The Hartree–Fock weight in triplet HCBr, from energy moments

HCBr lies in the yz plane, with z pointing from C to Br and H on the +y side. It has C–H = 1.10 Å, C–Br = 1.82 Å and ∠HCBr = 127°. Ĥ is the Coulomb Hamiltonian of 12 electrons (30 more are frozen) in 9 orbitals: 12a′² 13a′² 14a′² 5a″² 15a′² 16a′¹ 6a″¹ of Hartree–Fock (ROHF) in cc-pVDZ, and the 2 virtual combinations closest to the STO-3G space. Its rounded integrals define a finite-basis problem, not the continuum one. Energies are in mEh, with totals counted from E(ROHF) = −2610.727 Eh. The spin-averaged Fock levels are 12a′ −1075 (76% on Br), 13a′ −807 (47% on C), 14a′ −572 (51% on Br), 5a″ −456 (95% on Br), 15a′ −450 (94% on Br), 16a′ −180 (89% on C), 6a″ −119 (94% on C), 17a′ 331 (54% on C) and 18a′ 623 (50% on H). Percentages are uncertified weights of orbitals on atoms and, below, of vectors in excitations i → a of the ROHF determinant (only the largest are listed).

ψ is the lowest of 1722 ³A″ states (in Cs), with energy E₀. Bound w = |⟨Φ|ψ⟩|², for the ROHF determinant Φ, from its Lanczos coefficients a_k (diagonal) and b_k, which encode its energy moments, and a sharp floor under the second level. Bounds are rounded outwards. Widths are taken from the printed bounds; other table entries, intermediate steps and diagnostics use unrounded values.

As exceptions, (V/D)², the share of the variance and the share of the slack come from the printed numbers.

The second ³A″ level (82% 15a′ → 16a′), rounded down, is β = 196. A verified Cholesky factorization of Ĥ − β plus a rank-one term proves that only ψ lies below it (this step needs the whole matrix, and is not timed below). So w is Φ's whole weight below 196. These are the heaviest excitations in ψ, each with the norm V and mean energy D of its part of ĤΦ, and the first-order weight (V/D)² (all uncertified):
excitation | coupling V | energy D | (V/D)² | weight in ψ
14a′² → 17a′² | 78 | 1176 | 0.0044 | 0.0036
13a′ 14a′ → 18a′² | 83 | 2107 | 0.0016 | 0.0023
14a′ 5a″ → 6a″ 17a′ | 51 | 1038 | 0.0024 | 0.0022
13a′² → 18a′² | 84 | 2108 | 0.0016 | 0.0019
13a′ → 17a′ | 32 | 807 | 0.0016 | 0.0019

Their V² make up 36% of the variance, b₁² = 256.61². With a₁ = 0, Cantelli's inequality gives w ≥ 196²/(196² + 256.61²) ≈ 0.368. Next, a₂ = 1603.51, so the Ritz values are 801.755 ∓ √(801.755² + 256.61²) = −40.06 and 1643.57. As E₀ is below the first, averaging (Ĥ − 1643.57)² in Φ gives w ≤ (256.61² + 1643.57²)/1683.63² ≈ 0.977 (Gauss). For the other side, the pivots of the Lanczos matrix minus β start from d₁ = −196, with d₂ = 1603.51 − 196 + 256.61²/196 = 1743.5. Closing the chain with a* = β + b₂²/d₂ = 196 + 554.12²/1743.5 = 372.1 makes β an eigenvalue, with the levels −67.7, 196 and 1847.3 (Gauss–Radau) and the lowest eigenvector (1, −0.2637, 0.3323). No spectrum with these moments has less weight below β (Chebyshev–Markov–Stieltjes), so w ≥ 1/(1 + 0.2637² + 0.3323²) ≈ 0.847.

Repeating this for 10 steps (26 ms to find a_k and b_k), the lowest levels also enclose E₀ (Lehmann, Ritz). The last column uses the uncertified w = 0.96100:
k | a_k | b_k | d_k | a* | E₀ ≥ | E₀ ≤ | w ≥ | w ≤ | width/(1 − w)
1 | 0 | 257 | −196 | −140 | −336.0 | 0 | 0.368 | 1 | 16
2 | 1604 | 554 | 1743 | 372 | −67.7 | −40.0 | 0.847 | 0.977 | 3.3
3 | 1980 | 1098 | 1608 | 946 | −51.4 | −44.0 | 0.925 | 0.970 | 1.2
4 | 2672 | 1246 | 1726 | 1096 | −47.7 | −45.2 | 0.948 | 0.966 | 0.46
5 | 3119 | 1714 | 2023 | 1648 | −46.64 | −45.65 | 0.9559 | 0.9641 | 0.21
6 | 3470 | 1817 | 1822 | 2007 | −46.34 | −45.85 | 0.9584 | 0.9630 | 0.12
7 | 4232 | 2018 | 2225 | 2027 | −46.20 | −45.96 | 0.9597 | 0.9622 | 0.064
8 | 4322 | 2333 | 2295 | 2567 | −46.14 | −46.01 | 0.9603 | 0.9618 | 0.038
9 | 4823 | 2202 | 2256 | 2345 | −46.108 | −46.043 | 0.96063 | 0.96147 | 0.022
10 | 4578 | 2258 | 2233 | 2480 | −46.094 | −46.060 | 0.96080 | 0.96129 | 0.013

At k = 3, 80% of the slack is in the lower bound, whose spectrum puts 0.051 at 196. The true second level has 0.0018, and the heaviest excited levels have 0.0018 at 196 (82% 15a′ → 16a′), 0.0014 at 482 (81% 14a′ → 17a′) and 0.0016 at 681 (28% 14a′ → 18a′), uncertified. Lowering β to 75 or 2 would leave w ≥ 0.830 or 0.473. Knowing E₀ = −46.08 would give Eckart's w ≥ 196/242.08 ≈ 0.809, and Gordon's w ≤ 1/(1 + (46.08/256.61)²) ≈ 0.969, and then [0.945, 0.964] at k = 2, [0.9565, 0.9625] at k = 3 and [0.9595, 0.9618] at k = 4.

Varying C–Br, with new orbitals each time:
C–Br | b₁ | a₂ | b₂ | β | w ≥ (Cantelli) | w at k = 2 | w later | heaviest excitation
1.60 Å | 268 | 1784 | 591 | 227 | 0.417 | [0.872, 0.979] | [0.9663, 0.9691] at k = 6 | 0.19% 13a′ → 17a′
1.82 Å | 257 | 1604 | 554 | 196 | 0.368 | [0.847, 0.977] | [0.9584, 0.9630] at k = 6 | 0.36% 14a′² → 17a′²
2.10 Å | 247 | 1432 | 569 | 130 | 0.217 | [0.730, 0.973] | [0.9432, 0.9474] at k = 8 | 1.1% 14a′² → 17a′²
2.50 Å | 239 | 1295 | 621 | 38 | 0.024 | [0.325, 0.970] | [0.9010, 0.9048] at k = 13 | 2.5% 14a′² → 17a′²

So w falls at each step from 1.60 Å to 2.50 Å.